Proving Temple's hypothesis for ¹A₁, ³B₂ and ³A₁ in He₃H⁵⁺ (T shape, R = 1.25 bohr)

Two electrons move in the continuum around fixed nuclei: He(1), He(2) and He(3) are each a distance R from H, with He(1) and He(2) opposite and He(3) at right angles to them, where R = 1.25. In atomic units Ĥ = h₁ + h₂ + 1/r₁₂, with h = −∇²/2 − 1/r_H − 2/r_He(1) − 2/r_He(2) − 2/r_He(3). Energies omit the nuclear repulsion, 3·2/1.25 + 2·4/1.768 + 4/2.5 ≈ 10.925. The point group is C2v, with H at (0, 0, −0.36), He(1) at (0, 1.25, −0.36), He(2) at (0, −1.25, −0.36) and He(3) at (0, 0, 0.89). In each of the sectors ¹A₁ (totally symmetric), ³B₂ (transforming like y) and ³A₁, the levels are E₀ ≤ E₁ ≤ …, with each multiplet counted once. How much repulsion must a bound on E₁ keep for Temple's inequality to bound E₀?

Bounds are rounded outwards (lower ones and ρ down, upper ones up). Gaps and widths come from the printed numbers, and the gaps are rounded up.

For a normalized ψ of K symmetrized correlated Gaussians, λ = ⟨Ĥ⟩ is an upper bound and r = (Ĥ − λ)ψ is the residual. If λ < ρ ≤ E₁, then (Ĥ − E₀)(Ĥ − ρ) ≥ 0, which gives Temple's E₀ ≥ λ − ‖r‖²/(ρ − λ). Even with half its kinetic energy, h is certified to stay above −7.9. So with T the electrons' kinetic energy and any s > 0, Ĥ + c ≥ (T + s)/2 for c = 15.8 + s/2. Dividing the product by Ĥ + c discounts the residual's short wavelengths, and gives the weighted bound E₀ ≥ λ − μ(ρ + c)/(ρ − λ) for a certified μ ≥ 2⟨r|(T + s)⁻¹|r⟩. Both norms are rounded up far enough to cover the rounding of λ.

The states of h below −1.95 are counted by the eigenvalues above 1 of its Birman–Schwinger kernel. Expanding that in 1540 Sturmians, with a bound on the rest, shows that eigenvalue number 13 is at most 0.962, so there are only 12: 6×a₁ + 3×b₂ + 2×b₁ + a₂. Gaussian orbitals |i⟩ approximate those, and 2×b₁ + 2×b₂ + 3×a₁ + a₂ more, marked °, allow for correlation. Bounds on their residuals prove h ≥ Σ eᵢ|i⟩⟨i| − 1.95(1 − P), where P projects on all 20. These are the main ones used below, with their radius about the centre of charge, their mean inverse distance from each kind of centre (which shows where they sit) and their e:

orbital | √⟨r²⟩ | ⟨1/r_H⟩ | ⟨1/r_He(1)⟩ | ⟨1/r_He(3)⟩ | e
1a₁ | 1.04 | 1.19 | 0.84 | 1.32 | −5.537
1b₂ | 1.41 | 0.84 | 1.28 | 0.61 | −4.671
2a₁ | 1.31 | 0.85 | 0.90 | 1.49 | −4.463
3a₁ | 1.46 | 1.25 | 0.91 | 0.68 | −3.347
2b₂ | 1.8 | 0.61 | 0.63 | 0.76 | −2.622
4a₁ | 2.0 | 0.70 | 0.56 | 0.59 | −2.542
5a₁ | 2.1 | 0.56 | 0.53 | 0.75 | −2.322
3b₂ | 2.6 | 0.51 | 0.54 | 0.43 | −2.106
6a₁ | 2.5 | 0.54 | 0.43 | 0.61 | −2.037
4b₂° | 1.7 | 0.88 | 1.02 | 0.60 | −1.655
7a₁° | 2.0 | 1.12 | 0.89 | 0.65 | −1.644

Without repulsion a configuration has its bare energy, the sum of its e. A state with an electron outside P is only known to lie above −5.537 − 1.95 = −7.487, a ceiling on every bound from these orbitals. Bazley's projection restores part of the repulsion: by Cauchy–Schwarz, 1/r₁₂ is at least the operator that is (Q r₁₂ Q)⁻¹ on a set Q of configurations and 0 elsewhere, so that replacement lowers every level. A bound is set either by an eigenvalue of the matrix inside Q or by something left outside. Q starts from the lowest two configurations. Each later step adds the lowest one outside if that holds the bound down, and otherwise the one that gains most at that step. The first few give a certificate: with their bare energies D on a diagonal and a rounded matrix M ≥ Q r₁₂ Q, completing squares in D + M⁻¹ − x leaves as many negative ones as there are eigenvalues below x. That is done with the exact M⁻¹ and shown rounded, without terms under 0.0005, and rounding M and x can leave it a little below the table's row for the same configurations. The conclusions use each table's last row, and not these short certificates. Each table also shows how far below λ the two bounds on E₀ fall with that ρ, rounded up.

¹A₁ has 9·10/2 (a₁⊗a₁) + 5·6/2 (b₂⊗b₂) + 4·5/2 (b₁⊗b₁) + 2·3/2 (a₂⊗a₂) = 73 configurations. With K = 256 (47 s), λ = −10.191394, ‖r‖² = 0.150, s = 2, c = 16.8 and μ = 1.63×10⁻⁵.

added to Q | its bare energy | ρ set by | ρ | ρ − λ | Temple gap | weighted gap
nothing |  | 1a₁ 2a₁ | −10.000 | 0.191394 | 0.784 | 0.000580
(1a₁)² | −5.537 − 5.537 = −11.074 | 1a₁ 2a₁ | −10.000 | 0.191394 | 0.784 | 0.000580
1a₁ 2a₁ | −5.537 − 4.463 = −10.000 | (1b₂)² | −9.342 | 0.849394 | 0.177 | 0.000144
(1b₂)² | −4.671 − 4.671 = −9.342 | Q's matrix | −9.198 | 0.993394 | 0.151 | 0.000125
1a₁ 6a₁ | −5.537 − 2.037 = −7.574 | Q's matrix | −9.188 | 1.003394 | 0.150 | 0.000124
(2a₁)² | −4.463 − 4.463 = −8.926 | Q's matrix | −9.180 | 1.011394 | 0.149 | 0.000123
2a₁ 5a₁ | −4.463 − 2.322 = −6.785 | Q's matrix | −9.173 | 1.018394 | 0.148 | 0.000123
all 73 |  | Q's matrix | −9.136 | 1.055394 | 0.143 | 0.000119

Dropping the repulsion already gives ρ > λ. For the first three, with x = −9.199:

rows of M | rows of M⁻¹, to four decimals | diagonal of D + M⁻¹ − x
1.332  −0.183  0.280 | 0.7847  0.0793  −0.1097 | −1.0903
−0.183  1.268  −0.392 | 0.0793  0.8564  0.1823 | 0.0554
0.280  −0.392  1.720 | −0.1097  0.1823  0.6408 | 0.4978

The quadratic form is about −1.090(v₁ − 0.073v₂ + 0.101v₃)² + 0.509(v₃ + 0.343v₂)² + 0.0015v₂². Outside Q nothing is below (2a₁)² at −8.926, so E₁ ≥ −9.199, against the table's −9.198.

³B₂ has 9·5 (a₁⊗b₂) + 4·2 (b₁⊗a₂) = 53 configurations. With K = 256 (49 s), λ = −9.6398921, ‖r‖² = 0.113, s = 2, c = 16.8 and μ = 7.74×10⁻⁶.

added to Q | its bare energy | ρ set by | ρ | ρ − λ | Temple gap | weighted gap
nothing |  | 1b₂ 2a₁ | −9.134 | 0.5058921 | 0.224 | 0.0001173
1a₁ 1b₂ | −5.537 − 4.671 = −10.208 | 1b₂ 2a₁ | −9.134 | 0.5058921 | 0.224 | 0.0001173
1b₂ 2a₁ | −4.671 − 4.463 = −9.134 | Q's matrix | −8.648 | 0.9918921 | 0.114 | 0.0000637
2a₁ 3b₂ | −4.463 − 2.106 = −6.569 | Q's matrix | −8.642 | 0.9978921 | 0.114 | 0.0000633
2a₁ 2b₂ | −4.463 − 2.622 = −7.085 | Q's matrix | −8.636 | 1.0038921 | 0.113 | 0.0000630
2a₁ 4b₂° | −4.463 − 1.655 = −6.118 | Q's matrix | −8.633 | 1.0068921 | 0.113 | 0.0000628
1b₂ 6a₁ | −4.671 − 2.037 = −6.708 | Q's matrix | −8.630 | 1.0098921 | 0.112 | 0.0000627
all 53 |  | Q's matrix | −8.619 | 1.0208921 | 0.111 | 0.0000621

Dropping the repulsion already gives ρ > λ. For the first three, with x = −8.643:

rows of M | rows of M⁻¹, to four decimals | diagonal of D + M⁻¹ − x
1.929  −0.195  −0.036 | 0.5237  0.0506  0.0121 | −1.0413
−0.195  2.087  −0.283 | 0.0506  0.4908  0.0512 | −0.0002
−0.036  −0.283  2.750 | 0.0121  0.0512  0.3691 | 2.4431

The quadratic form is about 2.443(v₃ + 0.005v₁ + 0.021v₂)² − 1.041(v₁ − 0.048v₂)² + 0.0012v₂². Outside Q nothing is below 1a₁ 2b₂ at −8.159, so E₁ ≥ −8.643, against the table's −8.642.

³A₁ has 9·8/2 (a₁⊗a₁) + 5·4/2 (b₂⊗b₂) + 4·3/2 (b₁⊗b₁) + 2·1/2 (a₂⊗a₂) = 53 configurations. With K = 256 (49 s), λ = −9.373190, ‖r‖² = 0.181, s = 2, c = 16.8 and μ = 1.34×10⁻⁵.

added to Q | its bare energy | ρ set by | ρ | ρ − λ | Temple gap | weighted gap
nothing |  | 1a₁ 3a₁ | −8.884 | 0.489190 | 0.370 | 0.000217
1a₁ 2a₁ | −5.537 − 4.463 = −10.000 | 1a₁ 3a₁ | −8.884 | 0.489190 | 0.370 | 0.000217
1a₁ 3a₁ | −5.537 − 3.347 = −8.884 | Q's matrix | −8.307 | 1.066190 | 0.170 | 0.000107
1a₁ 7a₁° | −5.537 − 1.644 = −7.181 | Q's matrix | −8.295 | 1.078190 | 0.168 | 0.000106
1b₂ 4b₂° | −4.671 − 1.655 = −6.326 | Q's matrix | −8.287 | 1.086190 | 0.167 | 0.000106
1b₂ 3b₂ | −4.671 − 2.106 = −6.777 | Q's matrix | −8.283 | 1.090190 | 0.167 | 0.000105
3a₁ 4a₁ | −3.347 − 2.542 = −5.889 | Q's matrix | −8.279 | 1.094190 | 0.166 | 0.000105
all 53 |  | Q's matrix | −8.266 | 1.107190 | 0.164 | 0.000104

Dropping the repulsion already gives ρ > λ. For the first three, with x = −8.295:

rows of M | rows of M⁻¹, to four decimals | diagonal of D + M⁻¹ − x
1.753  −0.048  0.052 | 0.5712  0.0135  −0.0122 | −1.1338
−0.048  1.735  −0.334 | 0.0135  0.5952  0.0959 | 0.0062
0.052  −0.334  2.066 | −0.0122  0.0959  0.4998 | 1.6138

The quadratic form is about 1.614(v₃ − 0.008v₁ + 0.059v₂)² − 1.134(v₁ − 0.013v₂)² + 0.0007v₂². Outside Q nothing is below 1a₁ 4a₁ at −8.079, so E₁ ≥ −8.295.

Below, E₀ is enclosed by λ and the smallest gap. Separate Ritz calculations bound E₁ from above. The width of E₀'s enclosure is given relative to the ionization energy (the ion's ground energy, from a separate trial function, less this level's upper bound: −5.536 + 10.191 = 4.655 for ¹A₁, −5.536 + 9.639 = 4.103 for ³B₂, −5.536 + 9.373 = 3.837 for ³A₁).

sector | leading configurations of E₀ → E₁ (uncertified) | E₀ | width | E₁ | E₁ − E₀
¹A₁ | (1a₁)² (95%) → 1a₁ 2a₁ (74%) | [−10.191513, −10.191394] | 0.0026% | [−9.136, −9.069] | [1.055, 1.123]
³B₂ | 1a₁ 1b₂ (99%) → 1b₂ 2a₁ (99%) | [−9.6399542, −9.6398921] | 0.0015% | [−8.619, −8.604] | [1.020, 1.036]
³A₁ | 1a₁ 2a₁ (over 99%) → 1a₁ 3a₁ (99%) | [−9.373294, −9.373190] | 0.0027% | [−8.266, −8.238] | [1.107, 1.136]

The second Ritz value of ψ's Gaussians, −8.219 in ³A₁, is above E₁ and would be a false ρ. The lowest triplet is ³B₂, as the same methods give ³A₁ ≥ −9.373294, ³B₁ ≥ −8.099 and at least −7.487 in every other sector.